Weighted clusters for the spin-1/2 Heisenberg model on the hexaboride net, J = (1, 1)

Spins 1/2 sit on the infinite hexaboride net (octahedra joined into a cubic array). Its 3D cell has six sites (A1 to A6), and A3(1,0,0) is A3 shifted by (1,0,0) cells. Each cell's 15 bonds form two symmetry classes:
class 1, J₁ = 1: A1–A2, A1–A4, A1–A5, A1–A6, A2–A3, A2–A4, A2–A6, A3–A4, A3–A5, A3–A6, A4–A5, A5–A6 (making octahedra)
class 2, J₂ = 1: A1–A3(1,0,0), A2–A5(0,−1,0), A4–A6(0,0,1) (making dimers)
H = Σ J Sᵢ·Sⱼ counts each bond once, with ħ = 1. Bound the ground-state energy per site, e.

Bounds are rounded outwards (lower ones down, upper ones up). Unless stated otherwise, gaps and percentages come from the printed numbers.

Let c₁, c₂ be the means of ⟨S·S⟩ over each class. Then e = 2c₁ + 0.5 c₂. Adding angular momenta shows 4c₁ + c₂ ≥ −7/4 on a five-arm star (A1, A2, A4, A5, A6, A3(1,0,0)). Multiplying by 0.5 gives e ≥ −0.8750.

Any state bounds e from above. These repeat a unit along the given cell vectors, perhaps with commuting or disjoint gates on top, so that interval arithmetic can evaluate them on the infinite lattice.
optimized unit | repeated by | e ≤
twelve unentangled spins | (1,1,0) (1,0,1) (0,1,1) | −0.375 + 10⁻⁶
twelve spins with 30 commuting gates exp(−iθSᶻSᶻ), one a bond, in local axes | (1,1,0) (1,0,1) (0,1,1) | −0.5074
one 12-site cluster | (1,1,0) (1,0,1) (0,1,1) | −0.5074
one 12-site cluster joined by three 4-site gates | (1,1,0) (1,0,1) (0,1,1) | −0.5372

For Anderson's cluster bound, spread one cell's total couplings, 12 for c₁ and 3 for c₂, over the matching terms in a cluster, to make an operator W. Averaged over its symmetry copies, ⟨W⟩ = 6e in the ground state, so e ≥ λ/6 for its lowest eigenvalue λ. The weights can be tuned, and other terms added with weights that cancel over equivalent places, since neither changes that average. These are six of 45 clusters tried with tuned weights, each the best trade-off of bound and simplicity in its size range, except IV, picked as a weaker contrast:
I, A1 with four of its five neighbours: A1, A3(1,0,0), A2, A4, A6
II, a class-1 bond with its six neighbours: A1, A2, A4, A6, A3, A5, A3(1,0,0), A5(0,−1,0)
III, A1 with its five neighbours and five further sites: A1, A2, A4, A5, A6, A3, A3(1,0,0), A2(0,1,0), A4(0,0,−1), A5(0,−1,0), A6(0,0,1)
IV, a class-2 bond with its eight neighbours and two further sites: A1, A3(1,0,0), A2, A4, A5, A6, A2(1,0,0), A4(1,0,0), A5(1,0,0), A6(1,0,0), A3, A1(1,0,0)
V, a class-1 triangle with its six neighbours and four further sites: A1, A2, A6, A5, A5(0,−1,0), A3, A4, A3(1,0,0), A4(0,0,−1), A1(0,−1,0), A6(0,−1,0), A1(−1,0,0), A6(0,0,1)
VI, A1 with its five neighbours and ten further sites: A1, A2, A4, A5, A6, A3, A3(1,0,0), A2(1,0,0), A4(1,0,0), A5(1,0,0), A6(1,0,0), A1(1,0,0), A2(0,1,0), A4(0,0,−1), A5(0,−1,0), A6(0,0,1)

The table has certified lower bounds on e, with the number of free weights in brackets. The gap is from a row's best bound to the best trial state's energy, relative to that energy's magnitude, 0.5372.
cluster | sites | bonds by class | equal weights | tuned weights | added pair terms | added four-site terms | gap | seconds
I | 5 | 5+1 | −0.8542 | −0.6786 (2) | −0.6764 (3) | −0.6563 (4) | 22% | <0.1
II | 8 | 12+2 | −0.7087 | −0.6288 (4) | −0.6233 (7) | −0.6094 (45) | 13% | 0.4
III | 11 | 12+5 | −0.6157 | −0.6107 (3) | −0.6093 (9) | −0.6093 (118) | 13% | 0.9
IV | 12 | 24+1 | −0.7336 | −0.6371 (2) | −0.6256 (3) | −0.6093 (9) | 13% | 0.9
V | 13 | 15+5 | −0.6449 | −0.6055 (10) | −0.6013 (29) | not run | 12% | 2
VI | 16 | 24+5 | −0.6655 | −0.5979 (6) | −0.5914 (17) | not run | 10% | 24
On VI, tuned weights close 53% of the gap from −0.6655 and added pair terms 5.1%.

Number the sites of VI from 1 to 16. Each row's terms share its weight evenly.
for | terms | equal weight | mean in a ground state of that W | tuned weight
c₁ | 1–2, 1–3, 1–4, 1–5 | 2 | −0.184 | 5.1
c₁ | 2–3, 2–5, 3–4, 4–5 | 2 | −0.049 | 3.2
c₁ | 2–6, 3–6, 4–6, 5–6 | 2 | −0.206 | 1.6
c₁ | 7–8, 7–9, 7–10, 7–11 | 2 | −0.211 | 1.7
c₁ | 8–9, 8–11, 9–10, 10–11 | 2 | −0.250 | 0.4
c₁ | 8–12, 9–12, 10–12, 11–12 | 2 | −0.248 | 0
c₂ | 1–7 | 0.6 | −0.330 | 1.5
c₂ | 2–15, 3–16, 4–13, 5–14 | 2.4 | −0.625 | 1.5
Equal weights let c₁ be −0.250 on 8–9 but −0.049 on the equivalent 2–3. Tuning gives these two terms the weights 0.10 and 0.80, and both means become −0.188 in a mixture of the tuned W's lowest states. For total Sᶻ = 0, 1, 2, 3, 4, W's lowest levels are −3.5885, −3.5885, −3.5885, −3.5762, −3.4738, and no other sector goes below the least of them. With these rounded weights, interval Cholesky factorization proves W ≥ −3.5886, so e ≥ −0.5981. The table's −0.5979 comes from a separate certificate, with the weights tuned to seven decimals.

That optimum still tells apart operators that the lattice makes equivalent. Added terms equalize the sets (a), (b) and (c) in turn, each the best of up to four tried, using eight of the eleven further free weights.
set | added terms | mean just before its turn | weight
(a) | S·S on 7–13, 7–14, 7–15, 7–16 | −0.109 | 0.38
(a) | S·S on 13–14, 13–16, 14–15, 15–16 | −0.187 | −0.38
(b) | S·S on 1–8, 1–9, 1–10, 1–11 | 0.103 | −0.568
(b) | S·S on 1–13, 1–14, 1–15, 1–16 | 0.113 | −0.081
(b) | S·S on 2–7, 3–7, 4–7, 5–7 | 0.104 | 0.331
(b) | S·S on 2–14, 2–16, 3–13, 3–15, 4–14, 4–16, 5–13, 5–15 | 0.094 | −0.211
(b) | S·S on 6–13, 6–14, 6–15, 6–16 | 0.131 | 0.529
(c) | S·S on 1–6 | 0.202 | −0.13
(c) | S·S on 2–4, 3–5 | 0.203 | −0.118
(c) | S·S on 7–12 | 0.198 | −0.021
(c) | S·S on 8–10, 9–11 | 0.250 | 0.269
The eight earlier weights are now 5.087, 3.149, 1.363, 1.859, 0.537, 0.005, 1.486, 1.514. With this rounding, W ≥ −3.5501, so e ≥ −0.5917, a gain of 0.0064. With unrounded weights, the three steps bring 41.8%, 28.7% and 29.5% of the gain. The table's −0.5914 comes from a separate certificate, with all 17 free weights tuned to seven decimals.

The best lower bound is the table's entry for VI with added pair terms, whose certificate isn't printed. So −0.5914 ≤ e ≤ −0.5372, which is 0.1622 to 0.2164 below the unentangled state's −0.375. Diagonalizing 12 sites with periods (1,1,0) (1,0,1) (0,1,1) gives an uncertified −0.6092, which the lower bound rules out for the infinite lattice.
uncertified mean | optimum of cluster VI | best trial state | difference × coefficient in e
c₁ | −0.1893 | −0.1855 | 0.0076
c₂ | −0.4255 | −0.3323 | 0.0466
The last column adds up to 0.0542, which is cluster VI's gap.

Retuning cluster V, without added terms, at other values of J₂ gives these bounds, beside its uncertified means:
J₂ | e ≥ | c₁ | c₂
0.25 | −0.5048 | −0.25 | −0.08
0.5 | −0.5212 | −0.24 | −0.19
0.75 | −0.5547 | −0.21 | −0.34
1.25 | −0.6678 | −0.17 | −0.53
1.5 | −0.7372 | −0.15 | −0.58
2 | −0.8888 | −0.13 | −0.63
Used as a trial state at another J₂, the original ground state has energy e + (0.5 c₂)(J₂ − 1), which can't be below that row's bound. Since e ≤ −0.5372, J₂ = 2 gives c₂ ≥ (−0.8888 + 0.5372)/0.5 ≥ −0.704 and J₂ = 0.25 gives c₂ ≤ (−0.5048 + 0.5372)/(−0.375) ≤ −0.086.